Local-energy lower bounds in the M = 0⁺ sector of charges −3, −2, +5 with masses 1, 2, ∞ in a plane

Particles 1, 2 and 3 have charges −3, −2, +5 and masses 1, 2, ∞, and move in a continuous plane, with 1/r potentials. With ħ = 1,
H = p₁²/2 + p₂²/4 − 15/r₁ − 10/r₂ + 6/r₁₂,
where r₁ and r₂ are measured from particle 3.
The M = 0⁺ sector has angular momentum 0 and even parity under reflection. Its continuum starts at E∞ = −450, the 1s energy of the pair (1, 3). Bound the bottom E₁ of its spectrum from below without knowing any higher level, with gaps relative to the binding energy B = E∞ − E₁.

Bounds and the final range are rounded outwards (lower ends down, upper ends up). Gaps come from the printed numbers.

Barta's inequality. Take φ = exp(−S), which needn't be normalizable. Writing ψ = φf gives ⟨H⟩ = ∫ |φ|² Σᵢ|∇ᵢf|²/(2mᵢ) + ⟨Hφ/φ⟩, so E₁ is at least the infimum of the local energy Hφ/φ = V + Σᵢ(ΔᵢS − |∇ᵢS|²)/(2mᵢ). The poles of the potential V cancel if S's slope in each distance is exactly that pair's reduced mass times its attraction, divided by ½ (in a plane), here 1 × 15/0.5, 2 × 10/0.5 and −(2/3) × 6/0.5. That gives S₀ = 30r₁ + 40r₂ − 8r₁₂ and, with θᵢ the angle at particle i,
Hφ/φ = −898 + 240 cos θ₁ + 160 cos θ₂.
This is least on a straight line, since a stationary triangle would need all three cosines' coefficients to share a strict sign. With particle 1, 2 or 3 in the middle it is −978, −818 or −498, so E₁ ≥ −978. Dropping the repulsion gives −850, which is better. From above, 126 Hylleraas terms give E₁ ≤ −638.28, which sets the scale B ≈ 188.3.

Cubic corrections. Take S = S₀ + P/(ℓ² + r₁² + r₂²) with ℓ = 0.1, where the cubic P leaves those slopes unchanged wherever two particles meet. Hφ/φ is concave in P, so the best P solves a convex problem. Its terms were dropped one at a time, always the one least missed on a sample of triangles. The table admits them in the reverse order, and gives the best bound so far:
term added | E₁ ≥ | gap/B
r₂(r₁² − r₁₂²) | −978 | 1.8
r₁₂² | −892 | 1.3
r₁³ | −832 | 1.0
r₂³ | −815 | 0.94
r₁₂³ | −795 | 0.83
r₁(r₂² − r₁₂²) | −780 | 0.75
[r₁r₂(r₁ + r₂ − r₁₂) + r₁₂(r₁² + r₂²)/2] | −764 | 0.67
r₁² | −761 | 0.65
r₁₂(r₁² − r₂²) | −750 | 0.59
r₂² | −750 | 0.59
With all the terms, ℓ = 0.006 gives −818, ℓ = 0.02 gives −785 and ℓ = 0.05 gives −758.

Certificates. Clearing denominators turns Hφ/φ − E into a polynomial of degree 11, and its Bernstein coefficients are checked to be nonnegative on boxes of size and shape that cover all triangles, however large. With P's coefficients rounded, which can cost a little,
P = 0.29r₁₂² − 4.7r₂(r₁² − r₁₂²) proves E₁ ≥ −892;
P = 0.66r₁₂² − 5.5r₁³ − 5.3r₂³ − 2.3r₂(r₁² − r₁₂²) proves E₁ ≥ −816;
P = 0.36r₁² + 0.65r₁₂² − 13r₁³ − 20r₂³ − 7r₁₂³ − 9.1r₁(r₂² − r₁₂²) − 6.6r₂(r₁² − r₁₂²) − 5.6r₁₂(r₁² − r₂²) + 9.1[r₁r₂(r₁ + r₂ − r₁₂) + r₁₂(r₁² + r₂²)/2] proves E₁ ≥ −754. On a few triangles, the local energy of S₀ compares as follows with that for the last P, whose three parts use the unrounded slopes:
r₁, r₂, r₁₂ | Hφ/φ for S₀ | S's three slopes | V | terms linear in S | quadratic term | Hφ/φ
0.03, 0.06, 0.03 | −978 | 29.7, 29.1, −2.52 | −467 | 580 | −698 | −585
0.03, 0.06, 0.06 | −698 | 29.4, 30.7, −0.973 | −566.667 | 526.314 | −647.762 | −688.115
0.03, 0.06, 0.09 | −498 | 30.1, 33.0, −2.03 | −600.0 | 520.2 | −634.6 | −714.4
0.06, 0.03, 0.03 | −818 | 24.3, 37.7, −4.30 | −383 | 334 | −641 | −690
0.06, 0.09, 0.12 | −593 | 27.1, 28.8, −0.788 | −311 | 167 | −549 | −693
0.12, 0.15, 0.03 | −978 | 29.2, 23.7, −3.85 | 8.3 | 118.3 | −643.8 | −517.2
0.15, 0.06, 0.12 | −726 | 15.8, 39.8, −2.26 | −217 | 146 | −506 | −577
0.18, 0.24, 0.3 | −626 | 25.4, 27.4, −2.09 | −105 | 23 | −460 | −542

What holds the cubic bound down at ℓ = 0.1. The dual optimum (uncertified) is a distribution over the triangles where Hφ/φ is least. Each row merges nearby triangles and shows the heaviest:
weight | r₁, r₂, r₁₂
44% | 0.0415, 0.0468, 0.0799
23% | 0.0141, 0.0141, ≈ 0 (flat)
17% | 0.0444, 0.0039, 0.0405 (flat)
6% | infinitely large, as 1.00 : 1.00 : ≈ 0 (flat)
5% | infinitely large, as ≈ 0 : 1.00 : 1.00 (flat)
5% | ≈ 0, 0.0321, 0.0321 (flat)
< 1% | all others

Higher degrees. Take S = S₀ + P/(ℓ² + r₁² + r₂²)ⁿ, with P of degree 2n + 1 and ℓ from a coarse scan:
n | coefficients | ℓ | E₁ ≥ | gap/B | seconds
1 | 10 | 0.1 | −750 | 0.59 | 0.9
2 | 40 | 0.05 | −661.2 | 0.12 | 4
3 | 98 | 0.03 | −643.67 | 0.029 | 30
So −643.67 ≤ E₁ ≤ −638.28. The binding energy lies between 188.28 and 193.67.